A lower bound worked in full for nitrosomethane (CH₃NO) with N–O at 1.8 Å, (4e, 4o)

The model geometry is Cs, with these bond lengths in Å: C–N 1.44; N–O 1.21; C–H1, C–H2 1.09; C–H3 1.09. Angles: O–N–C 117°, H3–C–N 114°, H1–C–N 107°. Dihedrals: H1–C–N–O −123°, H3–C–N–O 0°. From there N–O is set to 1.8 Å, the pieces moving rigidly. H is the Coulomb Hamiltonian of 4 electrons in the 4 natural orbitals of a ¹A′ CASSCF/cc-pVDZ solution, with 10 inner orbitals (8 a′, 2 a″) kept full.

Orbitals (Cs labels; main atomic weights):
1 (a′): on N; N 2s 64%, N 2p 34%
2 (a′): σ(N–O); N 2p 60%, O 2p 33%
3 (a′): σ*(N–O); O 2p 63%, N 2p 27%
4 (a″): π*(N–O); N 2p 81%, O 2p 8%

With E_pq = Σ_σ a†_pσ a_qσ, and leaving out the constant energy of the nuclei and inner orbitals, H = Σ h_pq E_pq + ½ Σ (pq|rs)(E_pq E_rs − δ_qr E_ps). The integrals below, rounded to whole millihartrees (mEh), define this finite model, whose lower bounds say nothing about the continuum. Those not related to them by permutation symmetry are zero.
h₁₁ = −2527, h₂₂ = −1992, h₃₃ = −1559, h₄₄ = −2062, h₁₂ = 70, h₁₃ = 98, h₂₃ = −417
(11|11) = 784, (22|22) = 546, (33|33) = 639, (44|44) = 726, (11|22) = 510, (11|33) = 458, (11|44) = 698, (22|33) = 557, (22|44) = 509, (33|44) = 472
(12|12) = 65, (13|13) = 35, (14|14) = 133, (23|23) = 207, (24|24) = 20, (34|34) = 18
(11|12) = 42, (11|13) = −27, (11|23) = 181, (12|13) = 38, (12|22) = −31, (12|23) = 20, (12|33) = −51, (12|44) = 26, (13|22) = −27, (13|23) = −29, (13|33) = −26, (13|44) = −28, (14|24) = 3, (14|34) = −15, (22|23) = 64, (23|33) = −24, (23|44) = 172, (24|34) = 15

Enclose its lowest singlet energy E by a trial state and a certificate short enough to check.

Energy bounds are rounded outwards (lower ones down, upper ones up), and floors on eigenvalues and the certificate's constant are rounded down. Gaps come from the printed energies.

The determinant Φ with occupations |2200⟩ has E₀ = 2h₁₁ + 2h₂₂ + (11|11) + (22|22) + 4(11|22) − 2(12|12) = −5798. These orthogonal functions have its spin:
E₃₂²Φ/2, with coupling to Φ (23|23) = 207, lies −2h₂₂ + 2h₃₃ − (22|22) + (33|33) − 4(11|22) + 4(11|33) + 2(12|12) − 2(13|13) = 811 above it
E₄₁²Φ/2, with coupling to Φ (14|14) = 133, lies −2h₁₁ + 2h₄₄ − (11|11) + (44|44) − 4(11|22) + 4(22|44) + 2(12|12) − 2(24|24) = 958 above it
E₃₁²E₄₂²Φ/4, with coupling to Φ 0
On Φ and these, H − E₀ has the lower triangle [0; 207, 811; 133, 0, 958; 0, 133, 207, 1773]. The coefficients 1, −0.24, −0.14, 0.03 give E ≤ −5798 − 73.1679/1.0781 ≤ −5865.86. Full CI, which is numerically exact, gives E ≤ −5867.624, so the correlation energy E₀ − E is 69.624 mEh.

On 4 electrons, H is a sum over pairs of K = (h + h′)/3 + v, where h and h′ act on the pair's two electrons and v is their repulsion. A singlet has on average 3 singlet and 3 triplet pairs. Each costs at least K's lowest eigenvalue for its spin (the D condition). The normalized pair 11 has 2×(−2527)/3 + 784 = −900.7, and 12 has (−2527 − 1992)/3 + 510 ± 65. Here are K's blocks, as rounded lower triangles, each with a floor on its eigenvalues that was proved by exact elimination.
Singlet 11, 12, 13, 22, 23, 33, 44: [−900.7; 92.4, −931.3; 8.0, 80.0, −869.0; 65.0, −10.8, 28.3, −782.0; 53.7, 25.7, −56.7, −106.1, −419.7; 35.0, −41.0, 9.4, 207.0, −230.5, −400.3; 133.0, 4.2, −21.2, 20.0, 21.2, 18.0, −648.7] ≥ −1053.9
Singlet 14, 24, 34: [−698.7; 52.3, −822.3; −10.3, 48.0, −717.0] ≥ −858.3
Triplet 12, 13, 23: [−1061.3; 4.0, −939.0; 14.3, 1.3, −833.7] ≥ −1062.4
Triplet 14, 24, 34: [−964.7; 46.3, −862.3; 19.7, 18.0, −753.0] ≥ −983.2
So E ≥ −3×1053.9 − 3×1062.4 = −6348.9, a gap of 691% of the correlation energy.

Holes give the Q condition. The full shell has the Fock elements F₁₁ = −2527 + 784 + 2×510 − 65 + 2×458 − 35 + 2×698 − 133 = 1356, F₂₂ = −1992 + 546 + 2×510 − 65 + 2×557 − 207 + 2×509 − 20 = 1414, F₃₃ = −1559 + 639 + 2×458 − 35 + 2×557 − 207 + 2×472 − 18 = 1794, F₄₄ = −2062 + 726 + 2×698 − 133 + 2×509 − 20 + 2×472 − 18 = 1851, F₁₂ = 57, F₁₃ = −70 and F₂₃ = 276, and the energy tr(h + F) = −1725. Its 4 holes have −F for h and the same repulsion, and form 3 singlet and 3 triplet pairs.
Singlet 11, 12, 13, 22, 23, 33, 44: [−120.0; 32.5, −348.3; −5.2, 127.0, −557.0; 65.0, −70.7, 28.3, −396.7; 53.7, 16.3, −99.0, −39.6, −305.3; 35.0, −41.0, −3.8, 207.0, −164.0, −557.0; 133.0, 4.2, −21.2, 20.0, 21.2, 18.0, −508.0] ≥ −747.5
Singlet 14, 24, 34: [−238.0; 10.0, −559.3; −19.7, 95.0, −725.0] ≥ −769.2
Triplet 12, 13, 23: [−478.3; 51.0, −627.0; 23.7, −41.0, −719.3] ≥ −741.4
Triplet 14, 24, 34: [−504.0; 4.0, −599.3; 10.3, 65.0, −761.0] ≥ −784.2
So E ≥ −1725 − 3×769.2 − 3×784.2 = −6385.2, a gap of 743%.

Subtracting squares first does better. Let γ_pq = ⟨E_pq⟩ and Γ_pq,rs = Σ_στ ⟨a†_pσ a†_qτ a_sτ a_rσ⟩ = Γ_qp,sr = Γ_rs,pq in a real state, so that ⟨H⟩ = Σ h_pq γ_pq + ½ Σ (pr|qs) Γ_pq,rs. ‖B‖² is ⟨B†B⟩ summed over any spin components, P†_pq = a†_p↑a†_q↓ + a†_q↑a†_p↓ (one term if p = q), T†_pq creates a normalized triplet pair, and σ_pq = a†_p σ a_q with Pauli's matrices.
s₁ = ‖P†₁₁ + 0.39P†₂₃ + 0.31P†₁₂ + 0.17P†₄₄‖² = 1.5253 − 1.0961γ₁₁ − 0.2482γ₂₂ − 0.1521γ₃₃ − 0.0289γ₄₄ − 0.62γ₁₂ − 0.2418γ₁₃ + 0.5Γ₁₁,₁₁ + 0.0961Γ₁₂,₁₂ + 0.0961Γ₁₂,₂₁ + 0.1521Γ₂₃,₂₃ + 0.1521Γ₂₃,₃₂ + 0.01445Γ₄₄,₄₄ + 0.62Γ₁₁,₁₂ + 0.78Γ₁₁,₂₃ + 0.17Γ₁₁,₄₄ + 0.2418Γ₁₂,₂₃ + 0.2418Γ₁₂,₃₂ + 0.1054Γ₁₂,₄₄ + 0.1326Γ₂₃,₄₄
s₂ = ‖σ₁₁ + 0.05σ₃₃‖² = 3γ₁₁ + 0.0075γ₃₃ − 3Γ₁₁,₁₁ − 0.1Γ₁₃,₁₃ − 0.2Γ₁₃,₃₁ − 0.0075Γ₃₃,₃₃
s₃ = ‖P†₁₁ + 0.17P†₄₄ + 0.13P†₂₂ + 0.05P†₃₃‖² = 1.0483 − γ₁₁ − 0.0169γ₂₂ − 0.0025γ₃₃ − 0.0289γ₄₄ + 0.5Γ₁₁,₁₁ + 0.00845Γ₂₂,₂₂ + 0.00125Γ₃₃,₃₃ + 0.01445Γ₄₄,₄₄ + 0.13Γ₁₁,₂₂ + 0.05Γ₁₁,₃₃ + 0.17Γ₁₁,₄₄ + 0.0065Γ₂₂,₃₃ + 0.0221Γ₂₂,₄₄ + 0.0085Γ₃₃,₄₄
s₄ = ‖T†₂₃ − 0.73T†₁₃ + 0.49T†₁₂‖² = 5.319 − 1.1595γ₁₁ − 1.86015γ₂₂ − 2.29935γ₃₃ + 2.19γ₁₂ + 1.47γ₁₃ + 1.0731γ₂₃ + 0.12005Γ₁₂,₁₂ − 0.12005Γ₁₂,₂₁ + 0.26645Γ₁₃,₁₃ − 0.26645Γ₁₃,₃₁ + 0.5Γ₂₃,₂₃ − 0.5Γ₂₃,₃₂ − 0.3577Γ₁₂,₁₃ + 0.49Γ₁₂,₂₃ + 0.3577Γ₁₂,₃₁ − 0.49Γ₁₂,₃₂ − 0.73Γ₁₃,₂₃ + 0.73Γ₁₃,₃₂
s₅ = ‖P†₂₂ − 0.86P†₂₃ + 0.63P†₁₃ + 0.23P†₃₃‖² = 3.3259 − 0.3969γ₁₁ − 1.7396γ₂₂ − 1.1894γ₃₃ + 1.0836γ₁₂ − 0.2898γ₁₃ + 2.1156γ₂₃ + 0.3969Γ₁₃,₁₃ + 0.3969Γ₁₃,₃₁ + 0.5Γ₂₂,₂₂ + 0.7396Γ₂₃,₂₃ + 0.7396Γ₂₃,₃₂ + 0.02645Γ₃₃,₃₃ + 1.26Γ₁₃,₂₂ − 1.0836Γ₁₃,₂₃ − 1.0836Γ₁₃,₃₂ + 0.2898Γ₁₃,₃₃ − 1.72Γ₂₂,₂₃ + 0.23Γ₂₂,₃₃ − 0.3956Γ₂₃,₃₃
s₆ = ‖P†₂₂ − 0.79P†₁₂ − 0.47P†₂₃ + 0.27P†₃₃‖² = 2.7629 − 0.6241γ₁₁ − 1.845γ₂₂ − 0.2938γ₃₃ + 1.58γ₁₂ − 0.7426γ₁₃ + 1.1938γ₂₃ + 0.6241Γ₁₂,₁₂ + 0.6241Γ₁₂,₂₁ + 0.5Γ₂₂,₂₂ + 0.2209Γ₂₃,₂₃ + 0.2209Γ₂₃,₃₂ + 0.03645Γ₃₃,₃₃ − 1.58Γ₁₂,₂₂ + 0.7426Γ₁₂,₂₃ + 0.7426Γ₁₂,₃₂ − 0.4266Γ₁₂,₃₃ − 0.94Γ₂₂,₂₃ + 0.27Γ₂₂,₃₃ − 0.2538Γ₂₃,₃₃
s₇ = ‖P†₁₃ + 0.95P†₁₂ − 0.87P†₂₃‖² = 5.3188 − 1.9025γ₁₁ − 1.6594γ₂₂ − 1.7569γ₃₃ + 1.74γ₁₂ + 1.653γ₁₃ − 1.9γ₂₃ + 0.9025Γ₁₂,₁₂ + 0.9025Γ₁₂,₂₁ + Γ₁₃,₁₃ + Γ₁₃,₃₁ + 0.7569Γ₂₃,₂₃ + 0.7569Γ₂₃,₃₂ + 1.9Γ₁₂,₁₃ − 1.653Γ₁₂,₂₃ + 1.9Γ₁₂,₃₁ − 1.653Γ₁₂,₃₂ − 1.74Γ₁₃,₂₃ − 1.74Γ₁₃,₃₂
s₈ = ‖E₁₄ − 0.3E₂₄ − 0.24E₃₄ + 0.17E₄₁‖² = 0.0289γ₁₁ + 1.1476γ₄₄ + 1.0289Γ₁₄,₄₁ + 0.09Γ₂₄,₄₂ + 0.0576Γ₃₄,₄₃ + 0.34Γ₁₁,₄₄ − 0.102Γ₁₂,₄₄ − 0.0816Γ₁₃,₄₄ − 0.6Γ₁₄,₄₂ − 0.48Γ₁₄,₄₃ + 0.144Γ₂₄,₄₃
s₉ = ‖P†₂₂ + 0.23P†₃₃ − 0.15P†₁₁ + 0.03P†₄₄‖² = 1.0763 − 0.0225γ₁₁ − γ₂₂ − 0.0529γ₃₃ − 0.0009γ₄₄ + 0.01125Γ₁₁,₁₁ + 0.5Γ₂₂,₂₂ + 0.02645Γ₃₃,₃₃ + 0.00045Γ₄₄,₄₄ − 0.15Γ₁₁,₂₂ − 0.0345Γ₁₁,₃₃ − 0.0045Γ₁₁,₄₄ + 0.23Γ₂₂,₃₃ + 0.03Γ₂₂,₄₄ + 0.0069Γ₃₃,₄₄
s₁₀ = ‖σ₃₃ − 0.05σ₁₁‖² = 0.0075γ₁₁ + 3γ₃₃ − 0.0075Γ₁₁,₁₁ + 0.1Γ₁₃,₁₃ + 0.2Γ₁₃,₃₁ − 3Γ₃₃,₃₃

In ⟨H⟩ − 95s₁ − 72.1s₂ − 573s₃ − 48.8s₄ − 35s₅ − 50s₆ − 30.2s₇ − 35s₈ − 80s₉ − 48.2s₁₀, these coefficients change:
constant: −1.5253×95 − 1.0483×573 − 5.319×48.8 − 3.3259×35 − 2.7629×50 − 5.3188×30.2 − 1.0763×80 ≥ −1506.43
γ₁₁: −2527 + 1.0961×95 − 3×72.1 + 573 + 1.1595×48.8 + 0.3969×35 + 0.6241×50 + 1.9025×30.2 − 0.0289×35 + 0.0225×80 − 0.0075×48.2 ≈ −1906.61
γ₂₂: −1992 + 0.2482×95 + 0.0169×573 + 1.86015×48.8 + 1.7396×35 + 1.845×50 + 1.6594×30.2 + 80 ≈ −1584.71
γ₃₃: −1559 + 0.1521×95 − 0.0075×72.1 + 0.0025×573 + 2.29935×48.8 + 1.1894×35 + 0.2938×50 + 1.7569×30.2 + 0.0529×80 − 3×48.2 ≈ −1462.44
γ₄₄: −2062 + 0.0289×95 + 0.0289×573 − 1.1476×35 + 0.0009×80 ≈ −2082.79
γ₁₂: 140 + 0.62×95 − 2.19×48.8 − 1.0836×35 − 1.58×50 − 1.74×30.2 ≈ −77.45
γ₁₃: 196 + 0.2418×95 − 1.47×48.8 + 0.2898×35 + 0.7426×50 − 1.653×30.2 ≈ 144.59
γ₂₃: −834 − 1.0731×48.8 − 2.1156×35 − 1.1938×50 + 1.9×30.2 ≈ −962.72
Γ₁₁,₁₁: 392 − 0.5×95 + 3×72.1 − 0.5×573 − 0.01125×80 + 0.0075×48.2 ≈ 273.76
Γ₁₂,₁₂: 510 − 0.0961×95 − 0.12005×48.8 − 0.6241×50 − 0.9025×30.2 ≈ 436.55
Γ₁₂,₂₁: 65 − 0.0961×95 + 0.12005×48.8 − 0.6241×50 − 0.9025×30.2 ≈ 3.27
Γ₁₃,₁₃: 458 + 0.1×72.1 − 0.26645×48.8 − 0.3969×35 − 30.2 − 0.1×48.2 ≈ 403.3
Γ₁₃,₃₁: 35 + 0.2×72.1 + 0.26645×48.8 − 0.3969×35 − 30.2 − 0.2×48.2 ≈ 8.69
Γ₁₄,₄₁: 133 − 1.0289×35 ≈ 96.99
Γ₂₂,₂₂: 273 − 0.00845×573 − 0.5×35 − 0.5×50 − 0.5×80 ≈ 185.66
Γ₂₃,₂₃: 557 − 0.1521×95 − 0.5×48.8 − 0.7396×35 − 0.2209×50 − 0.7569×30.2 ≈ 458.36
Γ₂₃,₃₂: 207 − 0.1521×95 + 0.5×48.8 − 0.7396×35 − 0.2209×50 − 0.7569×30.2 ≈ 157.16
Γ₂₄,₄₂: 20 − 0.09×35 = 16.85
Γ₃₃,₃₃: 319.5 + 0.0075×72.1 − 0.00125×573 − 0.02645×35 − 0.03645×50 − 0.02645×80 + 3×48.2 ≈ 459.06
Γ₃₄,₄₃: 18 − 0.0576×35 ≈ 15.98
Γ₄₄,₄₄: 363 − 0.01445×95 − 0.01445×573 − 0.00045×80 ≈ 353.31
Γ₁₁,₁₂: 84 − 0.62×95 = 25.1
Γ₁₁,₂₂: 65 − 0.13×573 + 0.15×80 = 2.51
Γ₁₁,₂₃: 76 − 0.78×95 = 1.9
Γ₁₁,₃₃: 35 − 0.05×573 + 0.0345×80 = 9.11
Γ₁₁,₄₄: 133 − 0.17×95 − 0.17×573 − 0.34×35 + 0.0045×80 = 7.9
Γ₁₂,₁₃: 362 + 0.3577×48.8 − 1.9×30.2 ≈ 322.08
Γ₁₂,₂₂: −62 + 1.58×50 = 17
Γ₁₂,₂₃: 40 − 0.2418×95 − 0.49×48.8 − 0.7426×50 + 1.653×30.2 ≈ 5.91
Γ₁₂,₃₁: 76 − 0.3577×48.8 − 1.9×30.2 ≈ 1.16
Γ₁₂,₃₂: −54 − 0.2418×95 + 0.49×48.8 − 0.7426×50 + 1.653×30.2 ≈ −40.27
Γ₁₂,₃₃: −58 + 0.4266×50 = −36.67
Γ₁₂,₄₄: 6 − 0.1054×95 + 0.102×35 ≈ −0.44
Γ₁₃,₂₂: 40 − 1.26×35 = −4.1
Γ₁₃,₂₃: −102 + 0.73×48.8 + 1.0836×35 + 1.74×30.2 ≈ 24.1
Γ₁₃,₃₂: −58 − 0.73×48.8 + 1.0836×35 + 1.74×30.2 = −3.15
Γ₁₃,₃₃: −52 − 0.2898×35 ≈ −62.14
Γ₁₃,₄₄: −30 + 0.0816×35 ≈ −27.14
Γ₁₄,₄₂: 6 + 0.6×35 = 27
Γ₁₄,₄₃: −30 + 0.48×35 = −13.2
Γ₂₂,₂₃: 128 + 1.72×35 + 0.94×50 = 235.2
Γ₂₂,₃₃: 207 − 0.0065×573 − 0.23×35 − 0.27×50 − 0.23×80 ≈ 163.33
Γ₂₂,₄₄: 20 − 0.0221×573 − 0.03×80 ≈ 4.94
Γ₂₃,₃₃: −48 + 0.3956×35 + 0.2538×50 ≈ −21.46
Γ₂₃,₄₄: 30 − 0.1326×95 ≈ 17.4
Γ₂₄,₄₃: 30 − 0.144×35 = 24.96
Γ₃₃,₄₄: 18 − 0.0085×573 − 0.0069×80 ≈ 12.58
Sharing each, unrounded, among its equal moments gives new integrals, and a new K.
Singlet 11, 12, 13, 22, 23, 33, 44: [−723.55; −0.51, −723.95; −4.10, 1.17, −711.03; 2.51, −6.23, −2.90, −685.16; 1.34, 6.92, −2.43, −60.60, −400.20; 9.11, −25.93, −9.86, 163.33, −242.09, −56.84; 7.90, −0.31, −19.19, 4.94, 12.31, 12.58, −681.90] ≥ −725.22
Singlet 14, 24, 34: [−534.81; 26.59, −696.65; −10.50, 24.03, −693.76] ≥ −723.07
Triplet 12, 13, 23: [−730.49; 0.00, −728.41; −1.01, 0.72, −714.52] ≥ −730.56
Triplet 14, 24, 34: [−728.79; −0.41, −730.35; 2.70, −0.93, −725.73] ≥ −730.58
So E ≥ −1506.43 − 3×725.22 − 3×730.58 = −5873.83, a gap of 8.9%, and with the short trial state −5873.83 ≤ E ≤ −5865.86.

What each square buys, with the weights optimized afresh each time:
square | E ≥ with those up to it | E ≥ with all but it
s₁ | −6237 | −5942.2
s₂ | −6120 | −6052.4
s₃ | −6044.6 | −6052.7
s₄ | −5984.5 | −5946.4
s₅ | −5951.6 | −5919.4
s₆ | −5938.5 | −5930.8
s₇ | −5917.6 | −5923.1
s₈ | −5911.5 | −5915.7
s₉ | −5892.3 | −5907.2
s₁₀ | −5873.4 | −5892.3

A semidefinite program over all squares of aa, a†a† and a†a (DQG) certifies −5868.434 (a gap of 1.2%, in 0.04 s). Adding T1 and T2′, the sums of two squares of cubic operators whose three-electron terms cancel, gives −5867.626 (within 0.002 mEh).